Handy–Bessis bounds for the potential 10/r⁴ − 2/r³ − 4r² + 0.1r³ + 0.25r⁴ (two dimensions, ℓ = 0)

A particle in two dimensions has H = p² + V(r), with V = 10/r⁴ − 2/r³ − 4r² + 0.1r³ + 0.25r⁴ and ħ = 2m = 1. Its angular momentum is ℓ = 0. Bound the lowest level of this sector, E₀.

Bounds, including derived ones, are rounded outwards (lower ones down, upper ones up). Widths and widening factors come from the printed numbers, and keep two significant digits.

The reduced radial function u obeys −u″ + Uu = Eu, with U = 10r⁻⁴ − 2r⁻³ − 0.25r⁻² − 4r² + 0.1r³ + 0.25r⁴, and vanishes at the origin faster than any power. The lowest state has no node, so μₜ = ∫rᵗu dr are the moments of a positive measure. For a test function h, (H − E)h = R with
  R = −h″ + (0.25r⁴ + 0.1r³ − 4r² − 0.25r⁻² − 2r⁻³ + 10r⁻⁴ − E)h.
At E = E₀, ∫Ru dr = 0. Taking h = rᵗ for any integer t gives
  0.25μₜ₊₄ + 0.1μₜ₊₃ − 4μₜ₊₂ − Eμₜ − 0.25(2t − 1)²μₜ₋₂ − 2μₜ₋₃ + 10μₜ₋₄ = 0
With μ₀ = 1, in terms of E, μ₁, μ₋₁, μ₂, μ₋₂, μ₃, μ₋₃ and μ₄,
  μ₋₄ = 0.1E + 0.4μ₂ + 0.025μ₋₂ − 0.01μ₃ + 0.2μ₋₃ − 0.025μ₄
  μ₋₅ = 0.02E + 0.4μ₁ + 0.1Eμ₋₁ + 0.07μ₂ + 0.005μ₋₂ − 0.027μ₃ + 0.265μ₋₃ − 0.005μ₄
  μ₅ = 4Eμ₁ + μ₋₁ + 8μ₋₂ + 16μ₃ − 40μ₋₃ − 0.4μ₄
  μ₋₆ = (16000 + 2660E + 2800μ₁ + 800Eμ₋₁ + 9560μ₂ + 665μ₋₂ + 4000Eμ₋₂ − 466μ₃ + 7120μ₋₃ − 665μ₄)/40000

Their Hankel matrix must be positive, also when weighted by r. Where that fails, some h has R > 0, which the integral above forbids at E₀. At E = −13,
  h = 0.12r² − 1.5r + 6.775 − 13.76r⁻¹ + 13.6r⁻² − 6r⁻³ + r⁻⁴
  h″ = 0.24 − 27.52r⁻³ + 81.6r⁻⁴ − 72r⁻⁵ + 20r⁻⁶
  R = 0.03r⁶ − 0.363r⁵ + 1.06375r⁴ + 3.2375r³ − 23.516r² + 35.4r + 33.055 − 154.645r⁻¹ + 175.30625r⁻² − 75.59r⁻³ + 23.27r⁻⁴ − 91.3r⁻⁵ + 127.75r⁻⁶ − 62r⁻⁷ + 10r⁻⁸
R is positive for r > 0, with minimum 8.7×10⁻⁴ at r ≈ 2.74. As h > 0 too, the local energy E + R/h exceeds E, and E₀ > −13 (Barta).
At E = −12.3,
  h = 10r³ − 120r² + 536r − 1121.04 + 1168r⁻¹ − 560r⁻² + 100r⁻³ + r⁻⁵
  h″ = 60r − 240 + 2336r⁻³ − 3360r⁻⁴ + 1200r⁻⁵ + 30r⁻⁷
  R = 2.5r⁷ − 29r⁶ + 82r⁵ + 253.34r⁴ − 1841.104r³ + 2984.96r² + 1827.3r − 11288.792 + 14172.65r⁻¹ − 8879.64r⁻² + 6200.08r⁻³ − 10046.4r⁻⁴ + 11587.3r⁻⁵ − 5800r⁻⁶ + 969.75r⁻⁷ − 2r⁻⁸ + 10r⁻⁹
R is positive for r > 0, with minimum 0.078 at r ≈ 2.71. Also h > 0, so E₀ > −12.3.
The table has the best bounds found as more moments are used, each with an exactly checked h. Diagonalization guides the search for E. The interval's width is relative to the first excitation energy in this sector, E₁ − E₀ ≈ 5.46.

moments | matrix size | E₀ | width | seconds
r⁻⁵ to r³ | 5 | ≥ −14.2 | — | 0.02
r⁻⁶ to r⁴ | 6 | ≥ −13.7 | — | 0.04
r⁻⁷ to r⁵ | 7 | ≥ −13.7 | — | 0.06
r⁻⁸ to r⁶ | 8 | [−12.9, 38.9] | 9.5 | 0.1
r⁻⁹ to r⁷ | 9 | [−12.0, −3.7] | 1.5 | 0.1
r⁻¹¹ to r⁹ | 11 | [−11.8, −10.69] | 0.20 | 0.1
r⁻¹³ to r¹¹ | 13 | [−11.18, −10.79] | 0.071 | 0.2
r⁻¹⁵ to r¹³ | 15 | [−11.16, −11.058] | 0.019 | 0.3
r⁻¹⁷ to r¹⁵ | 17 | [−11.092, −11.066] | 0.0048 | 0.5
r⁻²¹ to r¹⁹ | 21 | [−11.08539, −11.0839] | 2.7×10⁻⁴ | 0.9

With moments from r⁻¹³ to r¹¹: leaving out the matrix weighted by r widens the interval to [−14.2, 90.9], by a factor of 270.

E₀ is concave in the coefficient of r² in V, with slope ⟨r²⟩. The same method gives E₀ ≥ −11.7916 at −4.1 and E₀ ≥ −10.397 at −3.9. The chords to E₀ ≤ −11.0839 at −4 put ⟨r²⟩ in [6.86, 7.08], and diagonalization gives 6.97.

Let E* be the lowest level for ℓ = 1. With test functions h,
  R = −h″ + (0.25r⁴ + 0.1r³ − 4r² + 0.75r⁻² − 2r⁻³ + 10r⁻⁴ − E)h
  0.25μₜ₊₄ + 0.1μₜ₊₃ − 4μₜ₊₂ − Eμₜ − 0.25(2t + 1)(2t − 3)μₜ₋₂ − 2μₜ₋₃ + 10μₜ₋₄ = 0
  μ₋₄ = 0.1E + 0.4μ₂ − 0.075μ₋₂ − 0.01μ₃ + 0.2μ₋₃ − 0.025μ₄
  μ₋₅ = 0.02E + 0.4μ₁ + 0.1Eμ₋₁ + 0.07μ₂ − 0.015μ₋₂ − 0.027μ₃ + 0.165μ₋₃ − 0.005μ₄
  μ₅ = 4Eμ₁ − 3μ₋₁ + 8μ₋₂ + 16μ₃ − 40μ₋₃ − 0.4μ₄
Moments from r⁻²¹ to r¹⁹ put E* in [−10.9247, −10.9231], and E* − E₀ in [0.15920, 0.16229].